Is Seidl's plan optimal for three electrons with a softened Coulomb repulsion?

On a continuous line, the unit cells from x = 0 to 7 have constant densities ρ = A 0.1, B 0.25, C 0.8, D 0.35, E 0.35, F 0.45, G 0.7. Pairs at distance d repel with w = 1/√(d² + 9). V is the least mean repulsion of any plan, a joint distribution of the 3 positions with density ρ.

Bounds on V are rounded outwards (lower ones down, upper ones up), and percentages come from the printed numbers. Numbers after “at least” are rounded down, and those after “within” up, as is the constant κ.

With ∫xρ = 12.25 and ∫x²ρ = 60.40, the mean d² of a pair is at most (60.40 − 150.06/3) ≈ 10.4, which would need a fixed centre of mass. As w is falling and convex in d², V ≥ 0.681.

The running totals of ρ are 0.1, 0.35, 1.15, 1.5, 1.85, 2.3, 3. Seidl's plan puts particles where they reach t, t + 1 and t + 2, for t uniform in (0, 1), moving linearly through
t | positions | repulsion, at the unrounded positions
0 | 0, 2.81, 5.33 | 0.662
0.1 | 1, 2.94, 5.56 | 0.714
0.15 | 1.2, 3, 5.67 | 0.721
0.3 | 1.8, 3.43, 6 | 0.740
0.35 | 2, 3.57, 6.07 | 0.749
0.5 | 2.19, 4, 6.29 | 0.747
0.85 | 2.63, 5, 6.79 | 0.743
1 | 2.81, 5.33, 7 | 0.741
Integrating over t gives V ≤ 0.7356803. The plan would be optimal if w were convex in d, but w is concave below d ≈ 2.12. The tangent at d = 3.82 stays under w down to 0, and using it on that stretch makes w convex and gives V ≥ 0.7165376. The two differ because neighbours come within 1.58.

A plan on cell centres becomes a continuous one, with the same distances, when all particles slide together across their cells. This one gives V ≤ 0.7370:
probability | cells | d | repulsion, rounded
0.1 | ADF | 3, 5, 2 | 0.2357 + 0.1715 + 0.2774 = 0.6846
0.05 | BEF | 3, 4, 1 | 0.2357 + 0.2000 + 0.3162 = 0.7519
0.05 | BEG | 3, 5, 2 | 0.2357 + 0.1715 + 0.2774 = 0.6846
0.15 | BFF | 4, 4, 0 | 0.2000 + 0.2000 + 0.3333 = 0.7333
0.15 | CCG | 0, 4, 4 | 0.3333 + 0.2000 + 0.2000 = 0.7333
0.25 | CDG | 1, 4, 3 | 0.3162 + 0.2000 + 0.2357 = 0.7519
0.25 | CEG | 2, 4, 2 | 0.2774 + 0.2000 + 0.2774 = 0.7548

For a lower bound, take any plan and round each coordinate up or down at random, independently and without bias, to a mesh of spacing h. That adds a variance of h²/6 on average, so if w″ ≤ κ the repulsion rises by at most κh²/6 for each pair, or κh²/2 in all. Here w″ peaks at d² = 13.5, and κ = 0.0075 suffices. Whatever the plan, each cell's weight goes equally to its ends, giving node occupations m. So for any potential u on the nodes, the rounded plan costs at least the mesh bound, Σmu + min(repulsion − Σu), minimized over all their configurations. For h = 1, with an optimal u rounded:
x = 0, 1, 2, 3, 4, 5, 6, 7: m = 0.05, 0.175, 0.525, 0.575, 0.35, 0.4, 0.575, 0.35; u = 0, 0.0613, 0.1315, 0.183, 0.1858, 0.183, 0.1315, 0.0613
Rounded down, Σmu is 0.42028 and the minimum is 0.30590, with particles at 2, 4 and 6.

Finer meshes, with upper bounds from sliding plans across cells of side h (the best of which stands for V in gap/V), give
h | nodes | mesh bound | κh²/2, rounded up | V ≥ | V ≤ | gap/V | time
1 | 8 | 0.7261 | 0.0038 | 0.7223 | 0.7370 | 2.0% | 0.01 s
1/2 | 15 | 0.7295 | 0.0010 | 0.7285 | 0.7318 | 0.45% | 0.01 s
1/4 | 29 | 0.73015 | 0.00024 | 0.72991 | 0.73078 | 0.12% | 0.02 s
1/8 | 57 | 0.730320 | 0.000059 | 0.730261 | 0.730485 | 0.031% | 0.06 s
1/16 | 113 | 0.730379 | 0.000015 | 0.730364 | 0.730417 | 0.0073% | 0.2 s
1/32 | 225 | 0.7303917 | 0.0000037 | 0.7303880 | 0.7304016 | 0.0019% | 2 s

In the finest mesh plan, particles can coincide, and the centre of mass has variance 0.13, against 0.40 in Seidl's. A particle's mean distance to its nearest neighbour, by its cell, is (uncertified)
cell | A | B | C | D | E | F | G
Seidl's plan | 2.38 | 1.72 | 2.10 | 1.69 | 1.93 | 2.31 | 2.08
mesh plan | 3.08 | 3.07 | 1.22 | 1.57 | 1.94 | 0.81 | 2.75

The best of these bounds are 0.7303880 ≤ V ≤ 0.7304016, so Seidl's plan is too high by at least 0.72%. Changing the range in w = 1/√(d² + s), and taking the better of the mesh h = 1/16 and the bounds from Seidl's plan:
s | V ≥ | V ≤ | Seidl's plan | which is
1 | 1.0921 | 1.0922 | 1.0922 | optimal, as the tangent at d = 1.28 leaves w unchanged at all its distances
4 | 0.899211 | 0.899363 | 0.900039 | too high by at least 0.075%
25 | 0.5143 | 0.5144 | 0.5199 | too high by at least 1.0%
81 | 0.31478 | 0.31479 | 0.31654 | too high by at least 0.55%